Rydberg blockade on a 25-site patch of the kagome lattice, at detuning Δ = 2

25 atoms sit on a triangular grid of spacing 1 (dots are empty):
 .   .   .   1   2   3   .   .
   .   .   4   .   5   .   .
 .   .   6   7   8   9  10  11
   .  12   .  13   .  14   .
15  16  17  18  19  20   .   .
   .   .  21   .  22   .   .
 .   .  23  24  25   .   .   .
A radius of 2.3 blockades 110 pairs. No such pair may be doubly excited. In units of half the Rabi frequency, H = −Σ σˣᵢ − Δk on the allowed configurations, where k counts excited atoms and Δ = 2. Bound the lowest energy E₀.

Bounds, including those on Hψ/ψ, ⟨k⟩ and the cliques' levels, are rounded outwards (lower ones down, upper ones up). Widths come from the printed bounds.

Keeping the blockade only inside the cliques {1,2,3,5,8}, {4,6,7,12,13}, {9,10,11,14}, {15,16}, {17,18,21,23,24}, {19,20,22,25} enlarges the space, which can only lower the energy. Each clique is then a superatom whose drive grows as √size, with lowest level −(2 + √(4 + 4×5))/2 > −3.45, −(2 + √(4 + 4×4))/2 > −3.237 and −(2 + √(4 + 4×2))/2 > −2.733, so E₀ ≥ −3×3.45 − 2×3.237 − 2.733 = −19.557.

Off-diagonal elements are ≤ 0, so E₀ ≥ min Hψ/ψ for any ψ > 0 (Barta). The N(k) configurations with k excitations leave at most F(k) atoms free to be excited. Take ψ = 0.77ᵏ. Then Hψ/ψ (last column) is lowest for an excited set that leaves the most free:
k | N | such a set | its free atoms | F | −k/0.77 − 2k − 0.77F ≥
0 | 1 | {} | {1…25} | 25 | −19.25
1 | 25 | {11} | {1…8,12,13,15…25} | 21 | −19.47
2 | 190 | {11,15} | {1…8,13,18…25} | 17 | −19.69
3 | 543 | {3,11,15} | {4,6,7,13,18…25} | 12 | −19.14
4 | 596 | {3,4,11,15} | {18…25} | 8 | −19.36
5 | 227 | {2,6,11,15,20} | {21,23,24} | 3 | −18.81
6 | 28 | {2,6,10,15,19,23} | {} | 0 | −19.8
So this ψ gives E₀ ≥ −19.80. From above, ψ = 1.7ᵏ weights the rows by N×2.89ᵏ ≈ 1, 72.3, 1587, 13,107, 41,576, 45,763, 16,313. The unrounded weights give ⟨k⟩ ≥ 4.522, so E₀ ≤ −(2 + 2/1.7)⟨k⟩ ≤ −14.36.

Now let ψ be any function of k. Barta gives E₀ ≥ −19.21 if every ratio r(k) = ψ(k+1)/ψ(k) has F(k)r(k) ≤ 19.21 − 2k − k/r(k−1). Rounding each down:
  r(0) = 19.21/25 → 0.7684
  r(1) = (19.21 − 2 − 1/0.7684)/21 → 0.7575
  r(2) = (19.21 − 4 − 2/0.7575)/17 → 0.7393
  r(3) = (19.21 − 6 − 3/0.7393)/12 → 0.7626
  r(4) = (19.21 − 8 − 4/0.7626)/8 → 0.7455
  r(5) = (19.21 − 10 − 5/0.7455)/3 → 0.8343
and finally 19.21 − 12 − 6/0.8343 ≈ 0.018 ≥ 0. This is a tridiagonal eigenproblem with squared off-diagonals (k+1)F(k) = 25, 42, 51, 48, 40, 18. Rayleigh's upper bound replaces F(k) by its mean (k+1)N(k+1)/N(k), giving 25, 2²×190/25 ≈ 30.4, 3²×543/190 ≈ 25.7, 4²×596/543 ≈ 17.6, 5²×227/596 ≈ 9.52, 6²×28/227 ≈ 4.44.

Or each excited atom brings its own factor:
atoms | neighbours | factor | true occupation ≈
11, 15 | 11: {9,10,14} | 1.17 | 0.82
3, 23 | 3: {1,2,5,8,9,10} | 1.03 | 0.49
1, 25 | 1: {2…8} | 0.56 | 0.01
2, 24 | 2: {1,3,4,5,7,8,9} | 0.84 | 0.14
10, 16 | 10: {3,5,8,9,11,14,20} | 0.92 | 0.01
4, 22 | 4: {1,2,5,6,7,8,12,13} | 0.73 | 0.13
6, 20 | 6: {1,4,7,8,12,13,16,17,18} | 1.09 | 0.51
12, 14 | 12: {4,6,7,13,15,16,17,18,21} | 0.52 | 0.004
5, 21 | 5: {1,2,3,4,7,8,9,10,13,14} | 0.7 | 0.11
9, 17 | 9: {2,3,5,7,8,10,11,13,14,19,20} | 0.42 | 0.001
7, 19 | 7: {1,2,4,5,6,8,9,12,13,17,18,19} | 0.73 | 0.09
8, 18 | 8: {1…7,9,10,13,14,18,19,20} | 0.3 | 0.001
13 | 13: {4…9,12,14,17…22} | 0.37 | 0.005
Of the 1610 configurations, none is worse than the first of these three:
  {3,4,14,15,18} excited, none free: −10 − 1/1.03 − 1/0.73 − 1/0.52 − 1/1.17 − 1/0.3 ≥ −18.452
  {1,10,13,16,25} excited, none free: −10 − 2/0.56 − 2/0.92 − 1/0.37 ≥ −18.449
  {1,9,12,22,23} excited, none free: −10 − 1/0.56 − 1/0.42 − 1/0.52 − 1/0.73 − 1/1.03 ≥ −18.431
So E₀ ≥ −18.452, against −19.80 with one factor.

Barta's and Rayleigh's bounds, each optimized separately, with parameters counted after symmetry and widths relative to the 4.175 that driving provably gains below −12:
  ψ(k), from the two tridiagonal eigenvalues (6 parameters): [−19.2075, −14.6005], 110%
  a factor per excited atom (13 parameters): [−18.4009, −16.0653], 56%
  × a function of k (18 parameters): [−17.5871, −16.0736], 36%
  × a factor per free atom (30 parameters, 0.3 s): [−16.5142, −16.1693], 8.3%
  × pair factors at distance 2 in the blockade graph (94 parameters, 2 s): [−16.2507, −16.1735], 1.8%
  eigenvector (all 1610 configurations): [−16.1751, −16.1750]

Elsewhere ψ(k) gives [−5.17, −4.44] at Δ = −4, [−12.14, −8.88] at Δ = 0 and [−120.91, −120.22] at Δ = 20. For large Δ the ends approach −6Δ − 18/Δ and −6Δ − 4.44/Δ.